Second-order bounds on the dipole moment μ_y of HOC

HOC lies in the yz plane, with z pointing from O to C and H on the +y side. It has O–H = 0.99 Å, O–C = 1.27 Å and ∠HOC = 115°. Ĥ is the Coulomb Hamiltonian of 9 electrons (6 more are frozen) in 8 orbitals: 4a′² 5a′² 1a″² 6a′² 7a′¹ of Hartree–Fock (ROHF) in cc-pVDZ, and the 3 virtual combinations closest to the STO-3G space. Its rounded integrals define a finite-basis problem, not the continuum one. Energies are in Eh, with totals counted from E(ROHF) = −113.203 Eh. The spin-averaged Fock levels are 4a′ −0.881 (58% on O), 5a′ −0.686 (82% on O), 1a″ −0.609 (85% on O), 6a′ −0.498 (86% on C), 7a′ −0.073 (92% on C), 2a″ 0.231 (86% on C), 8a′ 0.469 (60% on H) and 9a′ 0.757 (61% on C). Percentages are uncertified weights of orbitals on atoms and, below, of vectors in excitations i → a of the ROHF determinant (only the largest are listed).

ψ is the lowest of 1204 ²A′ states (in Cs), and A is the dipole moment μ_y, Σqy over all charges q, about the centre of nuclear charge (in D). Operators are projected on these states. Enclose ⟨A⟩ in ψ with a width quadratic in the error of the trial states φ: configuration interaction truncated by excitation rank. A sharp floor under the second level may be used. Bounds are rounded outwards. Widths are taken from the printed bounds; other table entries, intermediate steps and diagnostics use unrounded values.

As exceptions, shares of the width and ratios quoted in the text come from the printed numbers. The bound s on the sine of φ's angle to ψ is rounded up.

The one-electron matrix of A has the rounded eigenvalues −4.38, −2.09, 0.11, 0.22, 0.29, 0.32, 0.9, 2.64, and the frozen electrons add 0.80. Filling the unrounded ones from either end with 5 up spins and 4 down spins gives A₋ = −11.3 ≤ A ≤ A₊ = 9.3. The second ²A′ level (93% 6a′ → 7a′), rounded down, is β = 0.162. A verified Cholesky factorization of Ĥ − β plus a rank-one term proves that only ψ lies below it (this step needs the whole matrix, and is not timed below). Let E and a be the means in φ, r = (Ĥ − E)φ, σ = ‖r‖ and f = (A − a)φ. By Temple and Eckart, the sine of φ's angle to ψ is at most s = σ/√(σ² + (β − E)²).

For x ⊥ φ, subtracting [Ĥ, |x⟩⟨φ| − |φ⟩⟨x|] from A leaves ⟨A⟩ unchanged since ψ is an eigenstate (the hypervirial theorem). In φ, the mean becomes a′ = a − 2⟨r, x⟩ and the spread ρ = ‖f − Kx‖, where K is Ĥ − E projected off φ. Splitting ψ along and across φ then puts ⟨A⟩ between a′ ∓ 2sρ + s²(A∓ − a′ ∓ 2σ‖x‖), and solving Kx ≈ f removes the term linear in s.

CISDTQ5 has E = −0.0687 and σ = 0.004233, so s = 0.004233/√(0.004233² + 0.2307²) ≈ 0.0184. It has a = 1.63810, ‖f‖ = 3.477 and ⟨r, f⟩ = 4.59×10⁻⁶. On f, K has mean 0.69413 and root mean square 0.75665, so the best multiple is x = (0.69413/0.75665²) f = 1.21 f, with ρ = 3.477×√(1 − (0.69413/0.75665)²) ≈ 1.38. With x minimizing ρ among m vectors f, Kf, …:
m | ms | ρ | ‖x‖ | a′ | 2sρ | lower | upper
0 | – | 3.48 | 0 | 1.63810 | 0.128 | 1.50 | 1.77
1 | 3 | 1.38 | 4.22 | 1.63809 | 0.0508 | 1.58 | 1.70
2 | 6 | 0.907 | 5.47 | 1.63790 | 0.0333 | 1.600 | 1.674
4 | 9 | 0.488 | 6.90 | 1.63798 | 0.0179 | 1.615 | 1.659
8 | 13 | 0.0913 | 7.88 | 1.63803 | 0.00335 | 1.630 | 1.644
16 | 19 | 0.00390 | 7.94 | 1.63805 | 0.000143 | 1.6335 | 1.6408
32 | 30 | 1.86×10⁻⁶ | 7.94 | 1.63805 | 6.81×10⁻⁸ | 1.6336 | 1.6407

At m = 16 the bounds are 1.63805 − 0.000143 − 0.000337×(12.94 + 0.067) and 1.63805 + 0.000143 + 0.000337×(7.66 + 0.067). The two terms in ρ are then 3.9% of the width, against 95% at m = 0. The last x is 69% 6a′ → 7a′, 8.2% 5a′ → 8a′ and 6.6% 4a′ → 7a′, and its largest contributions to a′ − a are −9.3×10⁻⁶ (4a′² 5a′² 6a′² → 2a″² 8a′² 9a′²), −8.9×10⁻⁶ (4a′² 1a″² 6a′² → 2a″² 8a′² 9a′²) and −6.4×10⁻⁶ (4a′ 5a′ 1a″² 6a′² → 2a″² 8a′² 9a′²).

Diagonalization gives 1.63804, from which these errors are counted. Each row uses the first m within 15% of its best width, and the last column divides its width by 0.106, the distance from ROHF's 1.744 to the uncertified true 1.638 (A₋ or A₊ marks a bound no better than that):
φ | dimension | σ | s | error of a | of the last a′ | width at m = 0 | m used | lower | upper | relative width
ROHF | 1 | 0.340 | 0.903 | 0.11 | 0.040 | 21 | 0 | A₋ | A₊ | 190
CIS | 20 | 0.337 | 0.900 | 0.099 | 0.037 | 21 | 0 | A₋ | A₊ | 190
CISD | 148 | 0.107 | 0.428 | 0.0099 | 0.0025 | 9.9 | 8 | −1.2 | 3.5 | 44
CISDT | 504 | 0.0667 | 0.280 | 0.0098 | 0.0012 | 5.6 | 8 | 0.4 | 2.5 | 20
CISDTQ | 936 | 0.0186 | 0.0805 | −0.00044 | 5.1×10⁻⁵ | 1.4 | 16 | 1.55 | 1.70 | 1.4
CISDTQ5 | 1154 | 0.00423 | 0.0184 | 5.2×10⁻⁵ | 4.1×10⁻⁶ | 0.27 | 16 | 1.6335 | 1.6408 | 0.069
CISDTQ56 | 1201 | 0.000628 | 0.00273 | −1.7×10⁻⁶ | 6.8×10⁻⁸ | 0.039 | 32 | 1.63794 | 1.63811 | 0.0016

For ROHF and CIS the commutator gains less than 15%. From CIS to CISDTQ56, s falls 330-fold, the plain width 540-fold and the corrected one 120000-fold. The ROHF value, 1.743996, is first excluded by CISDTQ, and CISDTQ56 proves that correlation in this space lowers ⟨A⟩ by 0.10588 to 0.10606 D. ⟨A⟩ is positive, as CISDT is the first to prove. Of the uncertified shift, −0.106, changes of occupation (chiefly 4a′ −0.021, 1a″ −0.027, 6a′ −0.032, 2a″ +0.051 and 8a′ +0.021) supply −0.058. The other −0.048 is off-diagonal, A_pq times the density matrix, with its largest terms from 5a′–8a′ (2×1.41×(−0.0184) ≈ −0.052), 6a′–7a′ (2×1.68×0.0126 ≈ 0.042) and 7a′–8a′ (2×0.481×(−0.0323) ≈ −0.031).

Changing O–C from 1.27 Å, with new orbitals, CISDTQ56 gives:
O–C | ROHF | range | s | m | ρ | a′ | lower | upper
1.10 Å | 1.64 | [−11.5, 9.8] | 0.0025 | 32 | 1.6×10⁻⁶ | 1.44498 | 1.44489 | 1.44503
1.50 Å | 1.71 | [−11.1, 8.9] | 0.0024 | 32 | 4.7×10⁻⁶ | 1.63154 | 1.63147 | 1.63159
1.70 Å | 1.63 | [−11.1, 8.8] | 0.0019 | 32 | 1.8×10⁻⁵ | 1.571090 | 1.571048 | 1.571115
2.00 Å | 1.53 | [−11.1, 8.7] | 0.0018 | 32 | 0.00017 | 1.490457 | 1.490418 | 1.490480

So ⟨A⟩ is higher at 1.27 Å than at any other value shown.